Sharing the kinetic energy among the terms of the potential √r + 2r + r⁴

In the continuum in three dimensions, H = −∇² + V(r) (ħ = 1, mass ½), with V(r) = √r + 2r + r⁴. Bound the lowest level E for ℓ = 1, ℓ = 3 and ℓ = 5 by splitting H into three one-term problems. Errors, in brackets, are relative to the kinetic energy.

Bounds are rounded outwards (lower ones down, upper ones up), and the scaled levels ε are rounded down. Errors come from the printed numbers.

Give each term a share x of T = −∇². The lowest level of a sum is at least the sum of the lowest levels, which by scaling are x^(1/5) ε for √r, 2^(2/3) x^(1/3) ε for 2r and x^(2/3) ε for r⁴. Each ε is the level for coefficients of unit size. It depends on λ, where the centrifugal term is (λ² − ¼)/r². Validated node counts bound ε from below. The best shares make ⟨T⟩ equal in the pieces' own ground states. Next, λ²/r² can have its own shares y, so that a piece's kinetic part is proportional to x(−d²/dr² − 1/(4r²)) + yλ²/r², and its own λ is λ√(y/x). The best y make the pieces agree on ⟨1/r²⟩ too. Moments are uncertified, as is a piece's slack, which is its energy in the true state minus its lowest level. Errors are measured from the middle of the true level's interval.

For ℓ = 1, λ = 1.5, and the true level has 10.28654 < E < 10.28655, ⟨T⟩ ≈ 5.22 and ⟨1/r²⟩ ≈ 1.34. With ε = 2.30049, 3.36125 and 7.10844, equal shares give 1.847 + 3.700 + 3.417, or E ≥ 8.96 (25%), and ⟨T⟩ ≈ 1.11, 3.70 and 6.83. Shares 0.0481, 0.199 and 0.7529 give 1.25386 + 3.11510 + 5.88300, or E ≥ 10.251 (0.68%), with ⟨T⟩ ≈ 5.21, 5.22 and 5.21, and ⟨1/r²⟩ ≈ 1.51, 1.46 and 1.30. With both kinds of share:
term | x | y | own λ | ε | level | ⟨1/r²⟩ | share of slack
√r | 0.032 | 0.0601 | 2.0557 | 2.50823 | 1.2601 | 1.34 | 21%
2r | 0.15 | 0.236 | 1.8815 | 3.7119 | 3.1307 | 1.34 | 62%
r⁴ | 0.818 | 0.7039 | 1.3915 | 6.72693 | 5.8837 | 1.34 | 17%
This sums to E ≥ 10.274 (0.24%), so y removes 65% of the error. The radial function r exp(−½(r/b)²) has ⟨H⟩ ≈ 2.5/b² + 1.20989√b + 3.00901b + 8.75b⁴. At b = 0.69 that is 5.2510 + 1.0050 + 2.0762 + 1.9834, so E ≤ 10.316 (0.56%). The radial function r exp(−½(r/b)^2.2) has ⟨H⟩ ≈ 3.02301/b² + 1.157955√b + 2.75065b + 5.8655b⁴. At b = 0.761 that is 5.22000 + 1.01015 + 2.09324 + 1.96718, so E ≤ 10.2906 (0.078%).

For ℓ = 3, λ = 3.5, and the true level has 18.84398 < E < 18.84399, ⟨T⟩ ≈ 10.5 and ⟨1/r²⟩ ≈ 0.648. With ε = 2.95445, 5.05092 and 14.9234, equal shares give 2.37 + 5.56 + 7.17, or E ≥ 15.1 (36%), and ⟨T⟩ ≈ 1.42, 5.56 and 14.3. Shares 0.0273, 0.128 and 0.8447 give 1.4378 + 4.0407 + 13.3353, or E ≥ 18.813 (0.30%), with ⟨T⟩ ≈ 10.5, 10.5 and 10.5, and ⟨1/r²⟩ ≈ 0.700, 0.688 and 0.640. With both kinds of share:
term | x | y | own λ | ε | level | ⟨1/r²⟩
√r | 0.015 | 0.0315 | 5.0720 | 3.34684 | 1.44495 | 0.647
2r | 0.083 | 0.143 | 4.5941 | 5.86187 | 4.05897 | 0.649
r⁴ | 0.902 | 0.8255 | 3.3483 | 14.2841 | 13.33492 | 0.648
This sums to E ≥ 18.8388 (0.049%), so y removes 83% of the error. The radial function r³ exp(−½(r/b)^2.3) has ⟨H⟩ ≈ 6.29437/b² + 1.3157√b + 3.50727b + 12.44914b⁴. At b = 0.773 that is 10.53400 + 1.15677 + 2.71112 + 4.44485, so E ≤ 18.8468 (0.027%).

For ℓ = 5, λ = 5.5, and the true level has 28.37203 < E < 28.37204, ⟨T⟩ ≈ 16.6 and ⟨1/r²⟩ ≈ 0.453. With ε = 3.44244, 6.49301 and 23.9406, equal shares give 2.76 + 7.15 + 11.51, or E ≥ 21.4 (42%), and ⟨T⟩ ≈ 1.66, 7.15 and 23.0. Shares 0.0187, 0.0941 and 0.8872 give 1.5532 + 4.6881 + 22.1046, or E ≥ 28.345 (0.16%), with ⟨T⟩ ≈ 16.6, 16.6 and 16.6, and ⟨1/r²⟩ ≈ 0.480, 0.474 and 0.450. With both kinds of share:
term | x | y | own λ | ε | level | ⟨1/r²⟩
√r | 0.0096 | 0.0207 | 8.0763 | 3.94879 | 1.55926 | 0.453
2r | 0.057 | 0.102 | 7.3574 | 7.70069 | 4.70444 | 0.455
r⁴ | 0.9334 | 0.8773 | 5.3322 | 23.1448 | 22.10541 | 0.453
This sums to E ≥ 28.3691 (0.018%), so y removes 89% of the error. The radial function r⁵ exp(−½(r/b)^2.4) has ⟨H⟩ ≈ 10.51641/b² + 1.40003√b + 3.95341b + 18.38611b⁴. At b = 0.796 that is 16.59745 + 1.24909 + 3.14691 + 7.38146, so E ≤ 28.3750 (0.018%).